Ground-state bootstrap of two coupled Kerr oscillators and one linear mode

Bosonic modes a, b and c have, with no cut-off on the number of quanta,
  H = a†²a² + b†²b² + 2c†c − 0.25(a†²b + b†a²) − 0.25(b†²c + c†b²) − 0.25(a†²c + c†a²).
Bound its lowest eigenvalue E₀ on both sides.

Bounds, including derived ones, are rounded outwards (lower ones down, upper ones up). Widths and growth factors come from the printed numbers, and keep two significant digits.

Means are taken in a ground state, averaged over a → −a and complex conjugation, so they are real. The equations of motion are
  [a, H] = 2a†a² − 0.5a†b − 0.5a†c
  [b, H] = 2b†b² − 0.25a² − 0.5b†c
  [c, H] = −0.25a² − 0.25b² + 2c
Stationarity, ⟨[O, H]⟩ = 0, gives
  O = b: 2⟨b†b²⟩ − 0.25⟨a²⟩ − 0.5⟨c†b⟩ = 0
  O = c: −0.25⟨a²⟩ − 0.25⟨b²⟩ + 2⟨c⟩ = 0
  O = a²: 4⟨a†a³⟩ − ⟨a†ab⟩ − ⟨a†ac⟩ + 2⟨a²⟩ − 0.5⟨b⟩ − 0.5⟨c⟩ = 0
  O = b²: 4⟨b†b³⟩ − 0.5⟨a²b⟩ − ⟨b†bc⟩ + 2⟨b²⟩ − 0.5⟨c⟩ = 0
  O = c²: −0.5⟨a²c⟩ − 0.5⟨b²c⟩ + 4⟨c²⟩ = 0
No operator lowers the ground energy, so ⟨O†[H, O]⟩ ≥ 0:
  O = a: −2⟨a†²a²⟩ + 0.5⟨b†a²⟩ + 0.5⟨c†a²⟩ ≥ 0
  O = a†: 2⟨a†²a²⟩ − 0.5⟨b†a²⟩ − 0.5⟨c†a²⟩ + 4⟨a†a⟩ ≥ 0
  O = b: −2⟨b†²b²⟩ + 0.25⟨b†a²⟩ + 0.5⟨c†b²⟩ ≥ 0
  O = b†: 2⟨b†²b²⟩ − 0.25⟨b†a²⟩ − 0.5⟨c†b²⟩ + 4⟨b†b⟩ ≥ 0
  O = a†a: ⟨b†a²⟩ + ⟨c†a²⟩ ≥ 0
  O = a†b: 2⟨a†²b†a²b⟩ − 2⟨a†b†²ab²⟩ + 0.25⟨a†b†a³⟩ − 0.5⟨b†²a²b⟩ − 0.5⟨b†c†a²b⟩ + 0.5⟨a†c†ab²⟩ + 4⟨a†b†ab⟩ − 2⟨b†²b²⟩ + 0.25⟨b†a²⟩ + 0.5⟨c†b²⟩ ≥ 0

For a short certificate, H equals −0.066 + Σ v†Gv, where the positive pivots of G's Gaussian elimination show that it is a sum of squares:
  v = (b†b, 1), G = [0.065, −0.065; −0.065, 0.066], pivots ≈ 0.065, 0.0010
    v†Gv = 0.065b†²b² − 0.065b†b + 0.066
  v = (b², a², c, b), G = [0.935, 0, −0.25, 0; 0, 1, −0.25, −0.25; −0.25, −0.25, 2, 0; 0, −0.25, 0, 0.065], pivots ≈ 0.94, 1.0, 1.9, 4.1×10⁻⁴
    v†Gv = a†²a² + 0.935b†²b² − 0.25(a†²b + b†a²) − 0.25(a†²c + c†a²) − 0.25(b†²c + c†b²) + 0.065b†b + 2c†c
So E₀ ≥ −0.066.

By themselves, squares O†O with O above weight 2 add nothing, since their leading terms can't cancel. They count in the rows that impose both ⟨O†O⟩ ≥ 0 and ⟨O†[H, O]⟩ ≥ 0. The weights are 1 for a and b and 2 for c. The table has the least and greatest ⟨H⟩ that the constraints allow, for all O up to a weight, from exactly checked semidefinite duals. The width between them is relative to 0.0626, the best upper bound's gain over the best coherent state, whose energy is about −0.0012.

constraints | free moments | lower | upper | width | seconds
squares only | 32 | −0.06459 | none | — | 0.04
both, weight 2 | 44 | −0.06459 | −0.000007 | 1.0 | 0.1
both, weight 3 | 160 | −0.06381650 | −0.0016 | 0.99 | 3
both, weight 4 | 397 | −0.0638162995 | −0.0638162994 | 1.6×10⁻⁹ | 150

A trial state with 18 oscillator states a mode gives E₀ ≤ −0.0638162994. With constraints left out at weight 3, each bound's distance from the opposite end of the best interval, [−0.0638162995, −0.0638162994], grows by the factor in brackets:

restriction | lower | upper
O above weight 2 only annihilates | −0.06459 (×3900) | −0.0008 (×1.0)
O above weight 2 has at most one creation operator | −0.06458 (×3800) | −0.0008 (×1.0)
no O above weight 2 mixes modes | −0.06459 (×3900) | −0.000007 (×1.0)
⟨O†[H, O]⟩ ≥ 0 only to weight 2, stationarity kept | −0.06381654 (×1.2) | −0.0008 (×1.0)
⟨O†O⟩ only to weight 2 | −0.06459 (×3900) | −0.0003 (×1.0)

With ⟨H⟩ at most the trial state's energy, the constraints bound other means, beside uncertified values.

mean of | certified at weight 3 | an optimum with squares only
a†a | [1.0204, 1.0215] | 1.06
b†b | [0.98829, 0.98832] | 1.00
c†c | [0.001005, 0.001008] | 0.0011
a†²a² | [0.06428, 0.06440] | 0.067
a†² + a² | [0.00404, 0.00441] | 0.0044
a†b†ab | [0.98738, 0.98835] | 1.06

The best coherent state, rounded to a = 0.2, b = 0.2 and c = 0, gives E₀ ≤ −0.0008. On the Fock states |1, 0, 1⟩, |1, 1, 0⟩, |3, 0, 0⟩,
  H = [2, 0, −0.25√6; 0, 0, −0.25√6; −0.25√6, −0.25√6, 6],
and the vector (0.03, 1, 0.1) gives E₀ ≤ −0.06365. The ratio ⟨a†²a²⟩/⟨a†a⟩² is in [0.0616, 0.0619], so the number distribution is narrower than Poisson's. The covariance of a†a and b†b is negative, in [−0.0222, −0.0201].